Three-index conditions on a few orbitals: quartet RuF at 3.7 Å, (13e, 9o)

The bond is stretched from 1.86 to 3.7 Å. H is the Coulomb Hamiltonian of 13 electrons in the 9 natural orbitals of a ⁴B₁ CASSCF/def2-TZVP (core potential on Ru) solution, with 6 inner orbitals (4 a₁, 1 b₁, 1 b₂) kept full. This finite model is defined by its integrals in double precision, and its lower bounds say nothing about the continuum.

Orbitals (C2v labels; main atomic weights):
1 (b₁), 2 (b₂): F 2pπ
3 (a₂): Ru 4dδ
4 (b₂): Ru 4dπ
5 (a₁): σ; F 2p 46%, Ru 5s 30%
6 (b₁): Ru 4dπ
7 (a₁): on Ru; Ru 4d 75%, Ru 5s 13%
8 (a₁): Ru 4d
9 (a₁): σ*; Ru 5s 56%, F 2p 43%

The determinant Φ with occupations |222221110⟩ and unpaired spins up lies at −193.2744 hartree. E is H's lowest quartet eigenvalue, in millihartree (mEh) from there, and −E will be called the correlation energy. On which orbitals must T1 and T2′ be imposed to mend the DQG lower bound?

Energy bounds are rounded outwards (lower ones down, upper ones up). The gaps and percentages that follow come from the printed numbers.

⟨H⟩ is linear in the one- and two-electron density matrices (the moments), so its minimum under conditions that every state obeys is a lower bound, here certified in interval arithmetic. The minimizing moments are called the optimum. With annihilators a, occupations n = a†a and their total N, ⟨B†B⟩ ≥ 0 for any linear combination B of monomials aa (D), a†a† (Q) or a†a (G). For aaa (T1) or a†aa (T2), the three-electron terms cancel in ⟨B†B + BB†⟩ ≥ 0. T2′ is ⟨B†B + CC†⟩ ≥ 0, where C is of type a†aa and B adds single annihilators to it. The moments are averaged over the quartet (Ψ's below, too), and obey the sum rules ⟨S²⟩ = 15/4 and ⟨X(N − 13)⟩ = 0 for X = 1 or a†a.

Full CI (252 ⁴B₁ functions) gives a state Ψ with the leading weights |222221110⟩ 0.297, |222211111⟩ 0.191, |222201112⟩ 0.164, |221122210⟩ 0.072, |222211210⟩ 0.071, |222211012⟩ 0.044 and occupations 2.000, 2.000, 1.836, 1.836, 1.200, 1.164, 1.154, 1.000, 0.810. With such a weight, Φ may lie well above the Hartree–Fock determinant, which would make relative gaps look smaller. Another quartet lies only about 1.8 mEh higher, so an optimum may resemble a mixture of states more than Ψ. Ψ proves E ≤ −249.13 and is numerically exact, so a lower bound's gap to that is its own slack. DQG gives E ≥ −271.2 in 0.3 s, a gap of 22.07 mEh, or 8.9% of the correlation energy.

Restricted to k orbitals, T1 and T2′ are matrices with one row for each operator, or k(2k² − k + 1) spin-adapted rows. The DQG optimum, with (uncertified) occupations 2.000, 1.998, 1.424, 1.423, 1.330, 1.380, 1.324, 1.371, 0.750, violates them by over 10⁻⁵ on 6 of the 36 pairs, 31 of the 84 triples and 72 of the 126 quadruples of orbitals. An eigenvalue is the least value of a condition's mean square over B with coefficients of norm 1. Each line below adds the conditions on one of the most violated sets to DQG, or on all sets of a size at once, as separate matrices.
orbitals | rows | lowest eigenvalue | E ≥ | DQG gap closed
{7,9} | 14 | −0.025 | −271.2 | 0%
{6,9} | 14 | −0.022 | −271.2 | 0%
{5,6,9} | 48 | −0.064 | −271.0 | 0.9%
{4,5,9} | 48 | −0.057 | −271.0 | 0.9%
{5,8,9} | 48 | −0.047 | −271.0 | 0.9%
{5,6,7,9} | 116 | −0.084 | −270.1 | 5.0%
{3,4,6,7} | 116 | −0.072 | −271.2 | 0%
{5,7,8,9} | 116 | −0.071 | −270.3 | 4.1%
{4,5,7,9} | 116 | −0.067 | −270.4 | 3.6%
all pairs | 504 | – | −271.2 | 0%
all triples | 4032 | – | −270.6 | 2.7%

Now grow the best of those quadruples, 5 [σ], 6 [Ru 4dπ], 7 [on Ru] and 9 [σ*], by adding each time the orbital that exposes the lowest eigenvalue. The DQG optimum violates T1 on the set. For B = a₉↑a₇↑a₅↑ (braces are anticommutators), {B†, B} = n₅↑n₇↑n₉↑ + (1−n₅↑)(1−n₇↑)(1−n₉↑) = 1 − n₅↑ − n₇↑ − n₉↑ + n₅↑n₇↑ + n₅↑n₉↑ + n₇↑n₉↑ has the mean 0.075 in Ψ, but −0.020 in that optimum.
The DQG optimum violates T2′ on the set. Take B₁ = a†₇↓a₉↑a₇↑ and B₂ = a†₉↓a₉↑a₇↑.
rounded mean of | Ψ | DQG
{B₁†, B₁} = n₇↑(1−n₇↓)n₉↑ + (1−n₇↑)n₇↓(1−n₉↑) = n₇↓ − n₇↑n₇↓ + n₇↑n₉↑ − n₇↓n₉↑ | 0.328 | 0.245
{B₂†, B₂} = n₇↑n₉↑(1−n₉↓) + (1−n₇↑)(1−n₉↑)n₉↓ | 0.143 | −0.002
{B₁†, B₂} = −[n₇↑n₉↑ − (1−n₇↑)(1−n₉↑)]a†₉↓a₇↓ = (1 − n₇↑ − n₉↑)a†₉↓a₇↓ | 0.090 | 0.079
The last column's −0.002 for B₂ is already impossible, and the cross term makes it worse. For B = B₁ − 2B₂, ⟨B†B + BB†⟩ = 0.245 − 4×0.002 − 4×0.079 = −0.079, against 0.540 in Ψ. With 116 rows on {5,6,7,9} (0.3 s), E ≥ −270.1: 5.0% of the DQG gap is closed.

Adding orbital 1, 2, 3, 4 or 8 would expose an eigenvalue of −0.0016, −0.0010, −0.020, −0.025 or −0.091, so 8 [Ru 4d] is next. The previous optimum violates T1 on the enlarged set. Take B₁ = a₉↑a₈↑a₅↑ and B₂ = a₉↑a₇↑a₅↑.
rounded mean of | Ψ | optimum
{B₁†, B₁} = n₅↑n₈↑n₉↑ + (1−n₅↑)(1−n₈↑)(1−n₉↑) = 1 − n₅↑ − n₈↑ − n₉↑ + n₅↑n₈↑ + n₅↑n₉↑ + n₈↑n₉↑ | 0.112 | 0.082
{B₂†, B₂} = n₅↑n₇↑n₉↑ + (1−n₅↑)(1−n₇↑)(1−n₉↑) | 0.075 | 0.023
{B₁†, B₂} = [n₅↑n₉↑ − (1−n₅↑)(1−n₉↑)]a†₈↑a₇↑ = −(1 − n₅↑ − n₉↑)a†₈↑a₇↑ | 0.001 | 0.053
In the last column the cross term's size exceeds the Cauchy–Schwarz limit √(0.082×0.023) = 0.043. For B = B₁ − 2B₂, ⟨B†B + BB†⟩ = 0.082 + 4×0.023 − 4×0.053 = −0.038, against 0.408 in Ψ.
The previous optimum violates T2′ on the enlarged set. Take B₁ = a†₅↓a₉↑a₅↑, B₂ = a†₇↓a₉↑a₅↑, B₃ = a†₉↓a₉↑a₅↑ and B₄ = a†₈↓a₉↑a₅↑.
rounded mean of | Ψ | optimum
{B₁†, B₁} = n₅↑(1−n₅↓)n₉↑ + (1−n₅↑)n₅↓(1−n₉↑) = n₅↓ − n₅↑n₅↓ + n₅↑n₉↑ − n₅↓n₉↑ | 0.2144 | 0.1323
{B₂†, B₂} = n₅↑(1−n₇↓)n₉↑ + (1−n₅↑)n₇↓(1−n₉↑) | 0.1694 | 0.1051
{B₃†, B₃} = n₅↑n₉↑(1−n₉↓) + (1−n₅↑)(1−n₉↑)n₉↓ | 0.1908 | 0.0998
{B₄†, B₄} = n₅↑(1−n₈↓)n₉↑ + (1−n₅↑)n₈↓(1−n₉↑) | 0.1117 | 0.0751
{B₁†, B₂} = −[n₅↑n₉↑ − (1−n₅↑)(1−n₉↑)]a†₇↓a₅↓ = (1 − n₅↑ − n₉↑)a†₇↓a₅↓ | −0.0527 | −0.0556
{B₁†, B₃} = −[n₅↑n₉↑ − (1−n₅↑)(1−n₉↑)]a†₉↓a₅↓ = (1 − n₅↑ − n₉↑)a†₉↓a₅↓ | −0.0425 | −0.0306
{B₁†, B₄} = −[n₅↑n₉↑ − (1−n₅↑)(1−n₉↑)]a†₈↓a₅↓ = (1 − n₅↑ − n₉↑)a†₈↓a₅↓ | 0.0001 | 0.0575
{B₂†, B₃} = −[n₅↑n₉↑ − (1−n₅↑)(1−n₉↑)]a†₉↓a₇↓ = (1 − n₅↑ − n₉↑)a†₉↓a₇↓ | −0.0515 | −0.0385
{B₂†, B₄} = −[n₅↑n₉↑ − (1−n₅↑)(1−n₉↑)]a†₈↓a₇↓ = (1 − n₅↑ − n₉↑)a†₈↓a₇↓ | 0.0003 | 0.0301
{B₃†, B₄} = −[n₅↑n₉↑ − (1−n₅↑)(1−n₉↑)]a†₈↓a₉↓ = (1 − n₅↑ − n₉↑)a†₈↓a₉↓ | 0.0015 | 0.0004
For B = 2B₁ + 2B₂ + B₃ − 2B₄, the last column gives ⟨B†B + BB†⟩ = 4×0.1323 + 4×0.1051 + 0.0998 + 4×0.0751 − 8×0.0556 − 4×0.0306 − 8×0.0575 − 4×0.0385 − 8×0.0301 − 4×0.0004 = −0.0738, against 1.3660 in Ψ. With 230 rows on {5,6,7,8,9} (0.5 s), E ≥ −269.9: 5.9% of the DQG gap is closed.

Adding orbital 1, 2, 3 or 4 would expose an eigenvalue of −0.0013, −0.0014, −0.028 or −0.024, so 3 [Ru 4dδ] is next. With 402 rows on {3,5,6,7,8,9} (0.6 s), E ≥ −268.47: 12% of the DQG gap is closed.

Adding orbital 1, 2 or 4 would expose an eigenvalue of −0.0069, −0.0086 or −0.14, so 4 [Ru 4dπ] is next. With 644 rows on {3,4,5,6,7,8,9} (1.2 s), E ≥ −254.11: 77% of the DQG gap is closed.

Adding orbital 1 or 2 would expose an eigenvalue of −0.00086 or −0.013, so 2 [F 2pπ] is next. With 968 rows on {2,3,4,5,6,7,8,9} (2.1 s), E ≥ −253.92: 78% of the DQG gap is closed.

Orbital 1 [F 2pπ] comes last. The previous optimum violates T2′ on the enlarged set. Take B₁ = a†₁↓a₆↓a₆↑ and B₂ = a†₁↓a₈↓a₈↑.
rounded mean of | Ψ | optimum
{B₁†, B₁} = (1−n₁↓)n₆↑n₆↓ + n₁↓(1−n₆↑)(1−n₆↓) = n₁↓ − n₁↓n₆↑ − n₁↓n₆↓ + n₆↑n₆↓ | 0.00002 | 0.00154
{B₂†, B₂} = (1−n₁↓)n₈↑n₈↓ + n₁↓(1−n₈↑)(1−n₈↓) | 0.00006 | 0.00051
{B₁†, B₂} = [(1−n₁↓) + n₁↓]a†₆↑a†₆↓a₈↓a₈↑ = a†₆↑a†₆↓a₈↓a₈↑ | −0.00001 | −0.00095
In the last column the cross term's size exceeds the Cauchy–Schwarz limit √(0.00154×0.00051) = 0.00089. For B = B₁ + 2B₂, ⟨B†B + BB†⟩ = 0.00154 + 4×0.00051 − 4×0.00095 = −0.00022, against 0.00022 in Ψ. With 1,386 rows on {1,2,3,4,5,6,7,8,9} (4.8 s), E ≥ −253.87: 79% of the DQG gap is closed, and 4.74 mEh (1.9% of the correlation energy) is left.

So 7 of the 9 orbitals, with 46% of the rows, bring 99% of what all 9 gain.